Bounds on ground-state correlations in the t–J–V model on the sawtooth chain at n = 1/3

Spin-½ electrons move on an infinite one-dimensional lattice with sites A and B in each cell, and the operators c are projected so that no site is doubly occupied. Each cell's bonds, with the far end's cell offset in brackets, are of two types:
  α (base): A–A(1), with t = 1, V = 0.5, J = 1
  β (teeth): A–B, B–A(1), with t = 0.7, V = 0.35, J = 0.49
Coordination numbers are 4 for A, and 2 for B.

  H = Σ_bonds [−t T_ij + V n_i n_j + J(S_i·S_j − (1/4) n_i n_j)],

with T_ij = Σ_σ (c†_iσ c_jσ + h.c.), n_i = n_i↑ + n_i↓ and S_i the spin at i. There are n = 1/3 electrons per site, or 2/3 per cell, and e is the ground-state energy per site. What can be proved about ⟨n(A0) n(B0)⟩ and ⟨n(B0)⟩ and about other local means, in any ground state averaged over the translations and point symmetries of H? Sites are named by position, so B1 is site B of cell 1.

Bounds and proved ranges are rounded outwards (lower ends down, upper ends up). Percentages and ratios come from the printed numbers.

Averaging also over spin rotations changes none of the means bounded here. The state's expectation values (moments) have the given density, and obey four more kinds of constraint. Minimizing and maximizing a mean over all symmetric moments that do so is a semidefinite program, whose dual certifies the range.

Positivity: ⟨O†O⟩ ≥ 0 for every O on one bond, and for all linear combinations of the following. Operators are taken from windows: those of radius 0 to 4, counted in bonds, around the site A0 hold 1, 5, 9, 13 and 17 sites. The largest supplies c_i. That of radius 1 supplies S_i; n_i; c†_i c_j; c_i c_j; ñ_i c_j; S_i c_j; S_i S_j; S_i c_l; ñ_i c_l. Here a pair i, j is a bond; l is two bonds from i; ñ_i = n_i − 2/3. Adjoints and all spin components are included. Positivity is also imposed for all O on the sites A0 B0 A1 B1 A2. These involve 499 moments and give e ≥ −0.6514.

Energy: a ground state lies below every trial state. Uncorrelated sites, filled at random, have energy 47/1200. A Fermi sea with one fixed spin direction on each site (a net spin of 0.17 per site) gives e ≤ −0.5280. Matrix-product states of bond dimension 16, 40 and 100 give e ≤ −0.6239, −0.6258 and −0.6261. So the moments' energy is held below −0.6261.

Stationarity: ⟨[H, O]⟩ = 0 for every number-conserving O. A search among O of low degree gave eight independent equations with no new moments, raising the bound to −0.6510. An example follows. We write S_ij = ½ c†_i σ c_j + h.c. (σ being the Pauli matrices).
O = Σ_σ c†_iσ c_jσ − h.c., with i = B1, j = A1, gives after merging equivalent terms
  −1.4⟨n(A1)⟩ + 1.4⟨n(B1)⟩ + ⟨T(A1,B1)⟩ − 0.7⟨T(A1,A2)⟩ + ⟨T(A0,B1)⟩ + 0.7⟨T(B0,B1)⟩ − 0.5225⟨n(A1) T(B1,A2)⟩ + 0.35⟨n(B1) T(A1,A2)⟩ + 1.49⟨S(A1)·S(B1,A2)⟩ − 1.4⟨S(B1)·S(A1,A2)⟩ − 0.25⟨n(A0) T(A1,B1)⟩ − 0.5⟨n(A1) T(A0,B1)⟩ − ⟨S(A0)·S(A1,B1)⟩ + 2⟨S(A1)·S(A0,B1)⟩ − 0.2275⟨n(B0) T(A1,B1)⟩ − 0.35⟨n(A1) T(B0,B1)⟩ − 0.49⟨S(B0)·S(A1,B1)⟩ + 1.4⟨S(A1)·S(B0,B1)⟩ = 0.
Without stationarity, the moments found at the lowest and highest ⟨n(A0) n(B0)⟩ make it −0.08 and 0.08.

Stability: the state is a ground state of H − μN for some chemical potential μ, so ⟨O†[H − μN, O]⟩ ≥ 0. This is imposed for linear combinations of one-site operators from the window of radius 1. Since μ is unknown, they have to conserve N. For Hermitian O it is the sum rule ⟨[O, [H, O]]⟩ ≥ 0:
  O = n(A0) gives 1.4⟨T(A0,B0)⟩ + 2⟨T(A0,A1)⟩ ≥ 0;
  O = Sᶻ(A0) gives 0.35⟨T(A0,B0)⟩ − (49/75)⟨S(A0)·S(B0)⟩ + 0.5⟨T(A0,A1)⟩ − (4/3)⟨S(A0)·S(A1)⟩ ≥ 0.

The table has the proved ranges as constraints are added, and then as some are weakened again.
constraints | ⟨n(A0) n(B0)⟩ | ⟨n(B0)⟩ | seconds
single bonds and energy | 0.0000 to 0.1777 | 0.030 to 0.468 | <0.1
positivity and energy | 0.0152 to 0.0773 | 0.130 to 0.327 | 3
+ stationarity | 0.0285 to 0.0704 | 0.192 to 0.257 | 3
+ stability | 0.0285 to 0.0704 | 0.192 to 0.257 | 3
all four, with the mean-field ceiling −0.5280 | 0.0130 to 0.1229 | 0.153 to 0.332 | 3
no energy ceiling | 0.0000 to 0.3334 | 0.084 to 0.604 | 3
no energy ceiling and no stability | 0.0000 to 0.3334 | 0.054 to 0.606 | 3
For ⟨n(A0) n(B0)⟩, stationarity narrows the range by 33%. With no ceiling it is 8.0 times as wide. For ⟨n(B0)⟩, stationarity narrows the range by 67%. With no ceiling it is 8.0 times as wide, and there stability cuts 5.8% of the range.

With all constraints, the proved ranges are these, beside uncertified values.
mean | bonds apart | proved range | best trial state | mean field
⟨n(B0)⟩ | 0 | 0.192 to 0.257 | 0.236 | 0.286
⟨n(A0)⟩ | 0 | 0.409 to 0.475 | 0.430 | 0.380
⟨T(A0,A1)⟩ | 1 | 0.471 to 0.573 | 0.510 | 0.430
⟨T(A0,B0)⟩ | 1 | 0.457 to 0.535 | 0.503 | 0.505
⟨T(A0,A2)⟩ | 2 | 0.039 to 0.370 | 0.236 | −0.022
⟨T(B0,B1)⟩ | 2 | 0.189 to 0.358 | 0.311 | 0.122
⟨T(A0,B1)⟩ | 2 | 0.188 to 0.367 | 0.279 | −0.009
⟨S(A0)·S(A1)⟩ | 1 | −0.114 to −0.025 | −0.065 | 0.025
⟨S(A0)·S(B0)⟩ | 1 | −0.046 to −0.009 | −0.032 | 0.011
⟨S(A0)·S(B1)⟩ | 2 | −0.078 to 0.004 | −0.027 | 0.027
⟨S(B0)·S(B1)⟩ | 2 | −0.051 to 0.008 | −0.019 | 0.020
⟨S(A0)·S(A2)⟩ | 2 | −0.136 to 0.023 | −0.029 | 0.036
⟨n(A0) n(B0)⟩ | 1 | 0.0285 to 0.0704 | 0.0522 | 0.0451
⟨n(A0) n(A1)⟩ | 1 | 0.099 to 0.182 | 0.136 | 0.098
⟨n(A0) n(B1)⟩ | 2 | 0.045 to 0.139 | 0.094 | 0.109
⟨n(B0) n(B1)⟩ | 2 | 0.014 to 0.081 | 0.043 | 0.078

The sign of the spin correlation is antiferromagnetic for ⟨S(A0)·S(A1)⟩ and ⟨S(A0)·S(B0)⟩, and left open for ⟨S(A0)·S(B1)⟩, ⟨S(B0)·S(B1)⟩ and ⟨S(A0)·S(A2)⟩. The ranges prove, for instance, ⟨n(A0)⟩ > ⟨n(B0)⟩ and ⟨n(A0) n(A1)⟩ > ⟨n(A0) n(B0)⟩. They exclude the mean-field value of 12 of these means. The energy itself is known to 3.7% of the 0.6653 gained over the uncorrelated sites: −0.6510 ≤ e ≤ −0.6261.